Four protons and four neutrons in the 0d5/2 shell with a repulsion in J = 4 pairs alone: bounds on the lowest I = 0, T = 0 level

Four protons and four neutrons occupy one j = 5/2 orbit, a finite basis of 12 states. In MeV,
H = n₄,
where n_J counts the pairs of angular momentum J = 0, …, 5 (isospin 1 for even J, 0 for odd). The lowest level thus has as few J = 4 pairs as its quantum numbers permit. Bound E, the lowest of the two levels with total spin I = 0 and isospin T = 0.

After allowing for any numerical error, bounds are rounded outwards (lower ones down, upper ones up). The percentage comes from the printed numbers.

⟨H⟩ depends only on the mean n_J ≥ 0, so minimizing it under any conditions that every state obeys bounds E from below. There are 8·7/2 = 28 pairs, so E ≥ 28·0 = 0. Written as a sum over pairs, T² fixes Y = n₀ + n₂ + n₄ at T(T + 1)/2 + 3·8·6/8 = 18. Likewise I² fixes X = 2 n₁ + 6 n₂ + 12 n₃ + 20 n₄ + 30 n₅ at I(I + 1) + 8·6·j(j + 1) = 420. These sum rules give 0.857, at n₂ = 120/7, n₄ = 6/7 and n₅ = 10.

The square of the rank-k multipole operator (k = 2, …, 5) can't be negative. Recoupled into pairs, it is G_k = 8 + 2 Σ R_k(J) n_J ≥ 0, with R_k(J) = −6(−1)^J{5/2 5/2 J; 5/2 5/2 k} (a 6j symbol). The isovector one (k ≥ 1) is G′_k = 24 + 2 (Σ_(J even) − 3 Σ_(J odd)) R_k(J) n_J ≥ 0. The four holes form pairs too. In a channel of w = 2J + 1 (singlet) or 3(2J + 1) (triplet) states, reordering the operators counts h_J = n_J + w(1 − 2·8/12) ≥ 0 of them, so n₀ ≥ 1, n₁ ≥ 1, n₂ ≥ 5, n₃ ≥ 7/3, n₄ ≥ 9 and n₅ ≥ 11/3. The SO(5) quasi-spin Casimir gives n₀ = [(8 − v)(10 − v)/4 + t(t + 1)]/6 at seniority v and reduced isospin t. State counting allows (v, t) = (0, 0) and (4, 0), with n₀ = 10/3 and 1, so n₀ ≤ 10/3.

Of these 16 inequalities the minimum violates seven. Each step imposes the violated one that raises the bound most. Only the closest runners-up are named.
1. Imposing n₄ ≥ 9 gives E ≥ 9.0000, at n₂ = 9, n₃ = 19/3, n₄ = 9 and n₅ = 11/3. In its place, G′₁ (which was −41) would give 7.285, G₅ (which was −4.2) would give 3.934 and n₃ ≥ 7/3 would give 3.857.
2. Imposing n₀ ≥ 1 gains nothing, but moves the minimum to n₀ = 1, n₂ = 8, n₃ = 6, n₄ = 9 and n₅ = 4.
3. Imposing n₁ ≥ 1 gains nothing, but moves the minimum to n₀ = 1, n₁ = 1, n₂ = 8, n₃ = 40/9, n₄ = 9 and n₅ = 41/9.
Now all 16 hold. The linear program's multipliers give a certificate, in which no term after the first is negative in this sector. Using Σ n_J = 28,
H = 9 + h₄ ≥ 9.
Leaving out one group at a time, the linear program falls to 7.434 without the hole pairs, and can spare seniority, the G′_k, the even-rank G_k or the odd-rank G_k.

Trial states in this sector bound E from above. The one of seniority 0, with n_J ≈ 3.33, 1.43, 5.24, 3.33, 9.43, 5.24, gives E ≤ 9.429. One of greatest G₂, with n_J ≈ 2.97, 1.86, 5.99, 2.48, 9.04, 5.66, gives E ≤ 9.038. The best I = 0, T = 0 vector in 29 determinants (20 ms), with n_J ≈ 2.67, 1.99, 6.33, 2.35, 9.00, 5.66, gives E ≤ 9.0001. Before rounding, the best vector is within 10⁻⁶ MeV of the linear program (2 ms), so 9.0000 ≤ E ≤ 9.0001 MeV. The sum rules alone fell short by 452% of the 1.7999 MeV of binding below 10.8000, the mean energy of all T = 0 states.

Adding ⟨H⟩ ≤ 9.01 and extremizing each n_J encloses its mean in the true lowest state.
J | linear program
0 | 1.00 to 3.34
1 | 1.00 to 2.37
2 | 5.65 to 8.00
3 | 2.33 to 4.46
4 | 9.00 to 9.01
5 | 4.54 to 5.80